Rydberg blockade on a 30-site patch of the honeycomb lattice, at detuning Δ = 1

30 atoms sit on a triangular grid of spacing 1 (dots are empty):
   .   1   .   2   .
 .   .   3   4   .   5
   6   7   .   8   9
10   .  11  12   .  13
  14  15   .  16  17
18   .  19  20   .  21
  22  23   .  24  25
 .   .  26  27   .  28
   .  29   .  30   .
A radius of 2.3 blockades 127 pairs. No such pair may be doubly excited. In units of half the Rabi frequency, H = −Σ σˣᵢ − Δk on the allowed configurations, where k counts excited atoms and Δ = 1. Bound the lowest energy E₀.

Bounds, including those on Hψ/ψ, ⟨k⟩ and the cliques' levels, are rounded outwards (lower ones down, upper ones up). Widths come from the printed bounds.

Keeping the blockade only inside the cliques {1,3,6,7}, {2,4,5,8,9}, {10,14,18}, {11,12,15,16,19,20}, {13,17,21}, {22,23,26,29}, {24,25,27,28,30} enlarges the space, which can only lower the energy. Each clique is then a superatom whose drive grows as √size, with lowest level −(1 + √(1 + 4×6))/2 = −3, −(1 + √(1 + 4×5))/2 > −2.792, −(1 + √(1 + 4×4))/2 > −2.562 and −(1 + √(1 + 4×3))/2 > −2.303, so E₀ ≥ −3 − 2×2.792 − 2×2.562 − 2×2.303 = −18.314.

Off-diagonal elements are ≤ 0, so E₀ ≥ min Hψ/ψ for any ψ > 0 (Barta). The N(k) configurations with k excitations leave at most F(k) atoms free to be excited. Take ψ = 0.61ᵏ. Then Hψ/ψ (last column) is lowest for an excited set that leaves the most free:
k | N | such a set | its free atoms | F | −k/0.61 − k − 0.61F ≥
0 | 1 | {} | {1…30} | 30 | −18.3
1 | 30 | {1} | {5,8…30} | 24 | −17.28
2 | 308 | {1,5} | {10,11,12,14…30} | 20 | −17.48
3 | 1342 | {1,5,10} | {12,16,17,19…30} | 15 | −17.07
4 | 2492 | {1,5,10,12} | {21…30} | 10 | −16.66
5 | 1752 | {1,5,10,12,21} | {22,23,26,27,29,30} | 6 | −16.86
6 | 348 | {1,5,10,12,21,22} | {27,30} | 2 | −17.06
7 | 10 | {1,5,10,12,21,22,27} | {} | 0 | −18.48
So this ψ gives E₀ ≥ −18.48. From above, ψ = 0.55ᵏ weights the rows by N×0.3025ᵏ ≈ 1, 9.08, 28.2, 37.1, 20.9, 4.44, 0.267, 0.00232. The unrounded weights give ⟨k⟩ ≥ 2.813, so E₀ ≤ −(1 + 2/0.55)⟨k⟩ ≤ −13.04.

Now let ψ be any function of k. Barta gives E₀ ≥ −16.96 if every ratio r(k) = ψ(k+1)/ψ(k) has F(k)r(k) ≤ 16.96 − k − k/r(k−1). Rounding each down:
  r(0) = 16.96/30 → 0.565
  r(1) = (16.96 − 1 − 1/0.565)/24 → 0.591
  r(2) = (16.96 − 2 − 2/0.591)/20 → 0.578
  r(3) = (16.96 − 3 − 3/0.578)/15 → 0.584
  r(4) = (16.96 − 4 − 4/0.584)/10 → 0.611
  r(5) = (16.96 − 5 − 5/0.611)/6 → 0.629
  r(6) = (16.96 − 6 − 6/0.629)/2 → 0.71
and finally 16.96 − 7 − 7/0.71 ≈ 0.10 ≥ 0. This is a tridiagonal eigenproblem with squared off-diagonals (k+1)F(k) = 30, 48, 60, 60, 50, 36, 14. Rayleigh's upper bound replaces F(k) by its mean (k+1)N(k+1)/N(k), giving 30, 2²×308/30 ≈ 41.1, 3²×1342/308 ≈ 39.2, 4²×2492/1342 ≈ 29.7, 5²×1752/2492 ≈ 17.6, 6²×348/1752 ≈ 7.15, 7²×10/348 ≈ 1.41.

Barta's and Rayleigh's bounds, each optimized separately, with parameters counted after symmetry and widths relative to the 6.6564 that driving provably gains below −7:
  ψ(k), from the two tridiagonal eigenvalues (7 parameters): [−16.9537, −13.1209], 58%
  a factor per excited atom (17 parameters, 0.1 s): [−17.2054, −13.4948], 56%
  × a function of k (23 parameters, 0.3 s): [−15.4928, −13.5299], 29%
  × a factor per free atom (40 parameters, 0.5 s): [−14.2453, −13.6379], 9.1%
  × pair factors at distance 2 in the blockade graph (114 parameters, 7 s): [−13.9475, −13.6437], 4.6%
  eigenvector (all 6283 configurations): [−13.6565, −13.6564]

Eigenvectors also give E₀ ≥ −12.8702 at Δ = 0.75 and −14.521 at 1.25. By concavity in Δ, the ground state's ⟨k⟩ lies between 4(13.6564 − 12.8702) = 3.1448 and 4(14.521 − 13.6564) = 3.4584.